Cluster expansion of a lattice gas on the tetragonal hyperhoneycomb net: how to share the energy among clusters

The infinite tetragonal hyperhoneycomb net has sites (0,1,−1), (0,0,0), (0,0,2), (1,0,3), repeated with periods (2,0,0), (0,2,0) and (1,1,6), with metric R² = 3x² + 3y² + z². Each site has an occupation n = 0 or 1, and H = Σ V nᵢnⱼ + Σ W nᵢnⱼnₖ − Σ μ nᵢ, counting each pair once, with couplings labelled by symmetry class. W₁ acts on every image of the triangle (0,1,−1), (0,0,0), (0,0,2) (2 per site). W₂ acts on every image of the triangle (0,1,−1), (0,0,0), (0,2,0) (1 per site).

class | R² | example | pairs per site
1 | 4 | (0,1,−1) to (0,0,0), Δz = ±1 | 1
1′ | 4 | (0,0,0) to (0,0,2), Δz = ±2 | 1/2
2 | 12 | (0,0,0) to (1,0,3), Δz = ±3 | 2

Bound the ground-state energy per site, E₀, for (V₁, V₁′, V₂, W₁, W₂, μ) = (6, 3, 1, −1, −2, 2), (6, −5, −1, 1, −1, 7) and (4, 3, 2, 1, 1, 18).

With spatial averages θ = ⟨n⟩, P = ⟨nᵢnⱼ⟩ and T = ⟨nᵢnⱼnₖ⟩, the energy per site is E = V₁P₁ + (1/2)V₁′P₁′ + 2V₂P₂ + 2W₁T₁ + W₂T₂ − μθ. If a cluster's energy ε averages to E over its symmetry images, then E₀ ≥ min ε. Equal shares divide each coefficient by the number of such terms in the cluster. Optimized shares, from a linear program, move weight between terms that are congruent under the lattice's symmetries. Consistent marginals also allow differences of congruent products that are not in H, which average to zero too. Every bound is checked exactly on all states. The clusters need not be nested, and a site's letter also stands for its value.

sites | cluster | terms in θ, P₁, P₁′, P₂, T₁, T₂ | states up to symmetry
6 | a (0,−1,−1), b (0,1,−1), c (0,0,0), d (0,0,2), e (−1,0,3), f (1,0,3) | 6, 4, 1, 4, 4, 2 | 21
8 | a (−1,1,−4), b (1,1,−4), c (0,1,−3), d (0,1,−1), e (0,0,0), f (0,0,2), g (−1,0,3), k (1,0,3) | 8, 5, 2, 6, 6, 2 | 88
10 | a (−1,1,−4), b (1,1,−4), c (0,1,−3), d (0,−1,−1), e (0,1,−1), f (0,0,0), g (0,2,0), k (0,0,2), l (−1,0,3), m (1,0,3) | 10, 7, 2, 8, 8, 4 | 336
12 | a (0,1,−1), b (2,1,−1), c (0,0,0), d (2,0,0), e (0,2,0), f (2,2,0), g (0,0,2), k (2,0,2), l (0,2,2), m (2,2,2), o (1,0,3), p (1,2,3) | 12, 8, 4, 8, 8, 4 | 570

The 6-site cluster can be checked by hand. The table below lists its states up to symmetry, with their sums of the terms in θ, P₁, P₁′, P₂, T₁, T₂, and their energies.
For (6, 3, 1, −1, −2, 2), equal shares for (θ, P₁, P₁′, P₂, T₁, T₂) are (−1/3, 3/2, 3/2, 1/2, −1/2, −1), which gives ε₁ ≥ −4/3. Adding (1/6)(a + b + e + f) − (1/3)(c + d), which averages to 0, gives ε₁′ ≥ −2/3.
For (6, −5, −1, 1, −1, 7), equal shares are (−7/6, 3/2, −5/2, −1/2, 1/2, −1/2), which gives ε₂ ≥ −29/6. Adding −(1/48)(a + b + e + f) + (1/24)(c + d), which averages to 0, gives ε₂′ ≥ −19/4.
For (4, 3, 2, 1, 1, 18), equal shares are (−3, 1, 3/2, 1, 1/2, 1/2), which gives ε₃ ≥ −12. Adding (a + b + e + f) − 2(c + d), which averages to 0, gives ε₃′ ≥ −17/2.

abcdef | sums of its terms | 6ε₁ | 6ε₁′ | 6ε₂ | 16ε₂′ | 2ε₃ | 2ε₃′
000000 | 0, 0, 0, 0, 0, 0 | 0 | 0 | 0 | 0 | 0 | 0
000001 | 1, 0, 0, 0, 0, 0 | −2 | −1 | −7 | −19 | −6 | −4
000011 | 2, 0, 0, 0, 0, 0 | −4 | −2 | −14 | −38 | −12 | −8
000100 | 1, 0, 0, 0, 0, 0 | −2 | −4 | −7 | −18 | −6 | −10
000101 | 2, 1, 0, 0, 0, 0 | 5 | 4 | −5 | −13 | −10 | −12
000111 | 3, 2, 0, 0, 0, 1 | 6 | 6 | −6 | −16 | −13 | −13
001001 | 2, 0, 0, 1, 0, 0 | −1 | −2 | −17 | −45 | −10 | −12
001011 | 3, 0, 0, 2, 0, 0 | 0 | 0 | −27 | −72 | −14 | −14
001100 | 2, 0, 1, 0, 0, 0 | 5 | 1 | −29 | −76 | −9 | −17
001101 | 3, 1, 1, 1, 1, 0 | 12 | 9 | −27 | −71 | −10 | −16
001111 | 4, 2, 1, 2, 2, 1 | 13 | 11 | −28 | −74 | −10 | −14
010001 | 2, 0, 0, 0, 0, 0 | −4 | −2 | −14 | −38 | −12 | −8
010011 | 3, 0, 0, 0, 0, 0 | −6 | −3 | −21 | −57 | −18 | −12
010101 | 3, 1, 0, 1, 0, 0 | 6 | 6 | −15 | −40 | −14 | −14
010111 | 4, 2, 0, 1, 0, 1 | 7 | 8 | −16 | −43 | −17 | −15
011011 | 4, 1, 0, 2, 0, 0 | 7 | 8 | −25 | −67 | −18 | −16
011101 | 4, 2, 1, 2, 2, 0 | 19 | 17 | −25 | −66 | −11 | −15
011111 | 5, 3, 1, 3, 3, 1 | 20 | 19 | −26 | −69 | −11 | −13
110011 | 4, 0, 0, 0, 0, 0 | −8 | −4 | −28 | −76 | −24 | −16
110111 | 5, 2, 0, 2, 0, 1 | 8 | 10 | −26 | −70 | −21 | −17
111111 | 6, 4, 1, 4, 4, 2 | 21 | 21 | −27 | −72 | −11 | −11

For (6, 3, 1, −1, −2, 2), take particles only where z ≡ 0, 5 mod 9 (12-site cell, space group I4₁/amd). Its moments (θ, P₁, P₁′, P₂, T₁, T₂) are (1/3, 0, 0, 0, 0, 0), so E₀ ≤ −2/3. The table gives a lowest state of each cluster under equal shares, and its lower bounds. Gaps, in brackets, are relative to the ordering energy (a uniformly random configuration’s energy minus this one’s), 7/8 + 2/3 = 37/24. Consistent marginals gain nothing over optimized shares on these clusters. An entry “same” repeats the bound to its left.

sites | lowest state | equal | optimized
6 | 110011 | −4/3 (43%) | −2/3
8 | 11000011 | −1 (22%) | −2/3
10 | 1101001011 | −6/5 (35%) | −2/3
12 | 000000111100 | −2/3 | same

So E₀ = −2/3. On 6 sites equal shares pick 110011, which, averaged over the cluster's symmetries, gives ⟨c⟩ = 0 but ⟨a⟩ = 1, although these are congruent.

For (6, −5, −1, 1, −1, 7), take particles only where z ≡ 1 mod 2 (4-site cell, space group I-4m2). Its moments are (1/2, 0, 1/2, 0, 0, 0), so E₀ ≤ −19/4. Gaps, in brackets, are relative to the ordering energy, −3 + 19/4 = 7/4. Consistent marginals gain nothing over optimized shares on these clusters.

sites | lowest state | equal | optimized
6 | 001100 | −29/6 (4.8%) | −19/4
8 | 11011011 | −323/60 (36%) | −19/4
10 | 0011100011 | −19/4 | same
12 | 001111111100 | −43/6 (138%) | −19/4

So E₀ = −19/4.

For (4, 3, 2, 1, 1, 18), take vacancies only where z ≡ 0, 5 mod 9 (12-site cell, space group I4₁/amd). Its moments are (2/3, 1/3, 1/3, 1/3, 0, 1/3), so E₀ ≤ −17/2. Gaps, in brackets, are relative to the ordering energy, −25/4 + 17/2 = 9/4.

sites | lowest state | equal | optimized | marginals
6 | 110011 | −12 (156%) | −17/2 | same
8 | 11011011 | −301/30 (68%) | −17/2 | same
10 | 1101011011 | −386/35 (112%) | −17/2 | same
12 | 001111111100 | −21/2 (89%) | −53/6 (15%) | −375/44 (1.0%)

So E₀ = −17/2. On 12 sites optimized shares still allow 001111111100 (1/3) and 110110100111 (2/3), which give ⟨acd⟩ = 0 but ⟨abc⟩ = 1/3.

The linear programs for the two largest clusters took 0.1 s on 10 sites and 0.2 s on 12 sites.